The spectral gap from a supersymmetric partner

(a) On the line let W = x³/4 + 2x and H₋ = −d²/dx² + W² − W′. Bound the gap Δ above its ground state.
(b) As in (a), with W = x³/4 + 3x.

Bounds are rounded outwards (lower ones down, upper ones up). Percentages come from the rounded numbers as printed.

(a) With Q = d/dx + W, H₋ = Q†Q annihilates the normalizable exp(−∫W). QQ† has the same spectrum without that zero, so Δ is the lowest level of H = QQ† = −d²/dx² + V, with V = W² + W′. V and its ground state are even, so only x > 0 is written. For x > 0, V = x⁶/16 + x⁴ + 19x²/4 + 2.

As H = H₋ + 2W′ and
  2W′ − 4 = 3x²/2 ≥ 0
the Bakry–Émery bound is Δ ≥ 4.

For real w(x), integrating ‖ψ′ + wψ‖² by parts gives H = A†A + U, with A = d/dx + w and U = V + w′ − w² (w(0) = 0 leaves no boundary term). As A†A ≥ 0, Δ ≥ inf U, and a number lies under U if the difference can be written with no negative term.

With w = ax, U = x⁶/16 + x⁴ + (19/4 − a²)x² + a + 2, and inf U is largest near a = 2.28. For w = 9x/4,
  w′ = 9/4 and w² = 81x²/16
  U = x⁶/16 + x⁴ − 5x²/16 + 17/4
  U − 169/40 = x⁶/16 + x⁴ − 5x²/16 + 1/40 = (125/128)(x² − 4/25)² + x⁶/16 + 3x⁴/128 ≥ 0
so Δ ≥ 169/40 = 4.225.

No orthogonality is needed for an upper bound on the partner. The state ψ = e^(−ax²/2) has ⟨xⁿ⁺²⟩/⟨xⁿ⟩ = (n + 1)/(2a), and kinetic energy a/2. So ⟨H⟩ = a/2 + 15/(128a³) + 3/(4a²) + 19/(8a) + 2, which has a minimum near a = 2.47, and a = 5/2 gives Δ ≤ 5/4 + 3/400 + 3/25 + 19/20 + 2 = 1731/400 = 4.3275.

So 4.2250 ≤ Δ ≤ 4.3275, a gap of 2.4% of Δ itself. Numerically (uncertified) Δ ≈ 4.32475. On the same scale the lower bounds 4.0000 and 4.2250 miss it by 7.5% and 2.3%, and the upper by 0.064%.

(b) For x > 0, V = x⁶/16 + 3x⁴/2 + 39x²/4 + 3.

As H = H₋ + 2W′ and
  2W′ − 6 = 3x²/2 ≥ 0
the Bakry–Émery bound is Δ ≥ 6.

With w = ax, U = x⁶/16 + 3x⁴/2 + (39/4 − a²)x² + a + 3, and inf U is largest near a = 3.20. For w = 16x/5,
  w′ = 16/5 and w² = 256x²/25
  U = x⁶/16 + 3x⁴/2 − 49x²/100 + 31/5
  U − 154/25 = x⁶/16 + 3x⁴/2 − 49x²/100 + 1/25 = (x² − 1/5)²(x²/16 + 231/1600) + (2209/1600)(x² − 37/235)² ≥ 0
so Δ ≥ 154/25 = 6.16.

The state ψ = e^(−ax²/2) has ⟨xⁿ⁺²⟩/⟨xⁿ⟩ = (n + 1)/(2a), and kinetic energy a/2. So ⟨H⟩ = a/2 + 15/(128a³) + 9/(8a²) + 39/(8a) + 3, which has a minimum near a = 3.34, and a = 10/3 gives Δ ≤ 5/3 + 81/25600 + 81/800 + 117/80 + 3 < 6.2336.

So 6.1600 ≤ Δ ≤ 6.2336, a gap of 1.2% of Δ itself. Numerically (uncertified) Δ ≈ 6.23246. On the same scale the lower bounds 6.0000 and 6.1600 miss it by 3.7% and 1.2%, and the upper by 0.018%.